Three qubits on a triangle with XX coupling, and one mode with transverse coupling

With Pauli matrices X, Y, Z and an untruncated oscillator a, in units of a's quantum,
H = 0.5(Z₁ + Z₂ + Z₃) + 0.5(X₁X₂ + X₁X₃ + X₂X₃) + a†a + 0.5(X₁ + X₂ + X₃)(a + a†).
Bound the ground energy E from below, by sums of squares and by constraints on the ground state's moments.

Bounds are rounded outwards (lower ones down, upper ones up). Gaps and percentages come from the printed numbers, unless stated otherwise.

H is real and commutes with Z₁Z₂Z₃(−1)^(a†a) and permutations of the qubits. A Ritz state with up to 12 quanta gives E ≤ −1.932176, which is S ≈ 0.200 below the uncoupled level at −1.732. Dropping the square A†A with A = 0.5(X₁ + X₂ + X₃) + a leaves −0.75 + 0.5(Z₁ + Z₂ + Z₃), so E ≥ −2.2500, a gap of 1.6 S.

Any other squares A†A may be dropped too, if what remains acts on the qubits alone. Letting A combine a, a† and qubit operators of the same symmetry gives −1.9334, closing 99.6% of that gap. No single further pair of terms, a symmetrized Pauli operator times a lowering and a raising operator, gains much.

Pruned and rounded, such a certificate is H = R + Σ Qᵢⱼvᵢ†vⱼ, with Q positive semidefinite and given by its lower triangle:
v = (X₁ + X₂ + X₃, i(Y₁ + Y₂ + Y₃), iY₁Y₂Y₃, a, a†),
Q = [0.297; −0.133, 0.073; −0.032, 0.017, 0.005; 0.363, −0.09, −0.022, 0.869; 0.137, −0.09, −0.022, 0, 0.131].
Expanding reproduces H's terms with oscillators, here up to adjoints and relabelling:
X₁a: 0.363 + 0.137 = 0.5
a†a: 0.869 + 0.131 = 1
iY₁a: 0.09 − 0.09 = 0
iY₁Y₂Y₃a: 0.022 − 0.022 = 0
What remains is R = −1.246 + 0.234(Z₁ + Z₂ + Z₃) − 0.094(X₁X₂ + X₁X₃ + X₂X₃) − 0.18(Y₁Y₂ + Y₁Y₃ + Y₂Y₃) − 0.064(Y₁Y₂Z₃ + Y₁Z₂Y₃ + Z₁Y₂Y₃), whose lowest eigenvalue gives E ≥ −1.954. This short version closes 93% of the first gap.

Allowing every A that is linear in the oscillator is the same as minimizing ⟨H⟩ over moments of degree 2 with all ⟨A†A⟩ ≥ 0, and gives −1.932270. An eigenstate also has ⟨[H, O]⟩ = 0, which that optimum violates. Of the most violated cases, these four gain most, with shares from unrounded bounds:
[H, X₁X₂a²] = −X₁a − X₂a − X₁X₂X₃a − 2X₁X₂a² + i(X₁Y₂a² + Y₁X₂a²) has the mean −0.0020. Imposed alone, it closes 1.6% of what is left.
[H, X₁a] = −0.5 − 0.5(X₁X₂ + X₁X₃) − X₁a + iY₁a has the mean 4.0e-4. Imposed alone, it closes under 1% of what is left.
[H, X₁Z₂a] = −0.5Z₂ − 0.5iX₁Y₂ − 0.5X₁Z₂X₃ − iY₂a − X₁Z₂a + iY₁Z₂a − iX₁Y₂X₃a − i(X₁Y₂a² + X₁Y₂a†a) has the mean 2.8e-4. Imposed alone, it closes under 1% of what is left.
[H, X₁Z₂Z₃a] = −0.5Z₂Z₃ − 0.5i(X₁Y₂Z₃ + X₁Z₂Y₃) − i(Y₂Z₃a + Z₂Y₃a) − X₁Z₂Z₃a + iY₁Z₂Z₃a − i(X₁Y₂Z₃a² + X₁Y₂Z₃a†a + X₁Z₂Y₃a² + X₁Z₂Y₃a†a) has the mean 2.0e-4. Imposed alone, it closes under 1% of what is left.
A ground state has ⟨O†[H, O]⟩ ≥ 0 as well, since O cannot lower its energy. One case limits the fourth moment:
O = a²: ⟨X₁a†²a + X₂a†²a + X₃a†²a + 2a†²a²⟩ ≤ 0.

In the table O runs over the products whose commutator fits the degree, and ⟨Oᵢ†[H, Oⱼ]⟩ is a positive matrix. A row keeps the bound from a subset of its constraints if that came out higher.
constraints | moments | lower bound | gap/S | time
degree 2: squares | 35 | −1.932270 | 4.7e-4 | 10 ms
and [H, O] | 35 | −1.932225 | 2.5e-4 | 10 ms
and O†[H, O] | 35 | −1.932225* | 2.5e-4 | 80 ms
degree 4: squares alone | 83 | −1.932270 | 4.7e-4 | 40 ms
and O†[H, O] for O = a² | 83 | −1.932230 | 2.7e-4 | 50 ms
and [H, O] | 83 | −1.932198 | 1.1e-4 | 60 ms
and O†[H, O] | 83 | −1.932198* | 1.1e-4 | 1 s
*Proved, but the solver was too inaccurate to tell whether these constraints give more.
Squares of degree 4 alone gain nothing, as their quartic terms cannot cancel. The solver's residuals are bounded with the ground state's ‖aᵏψ‖ ≤ 1.5ᵏ, which follows from taking those powers for O. Maximizing ⟨H⟩ under the last row's constraints gives E ≤ −1.9284 with no trial state.

With ⟨H⟩ held below the Ritz bound, the sixth row encloses these moments of the equal mixture of ground states:
moment | first row's optimum (uncertified) | proved
⟨Z₁⟩ | −0.883 | [−0.8837, −0.8836]
⟨X₁X₂⟩ | −0.094 | [−0.0947, −0.0945]
⟨X₁a⟩ | −0.225 | [−0.2247, −0.2245]
⟨a²⟩ | 0.338 | [0.3368, 0.3370]
⟨a†a⟩ | 0.210 | [0.2088, 0.2090]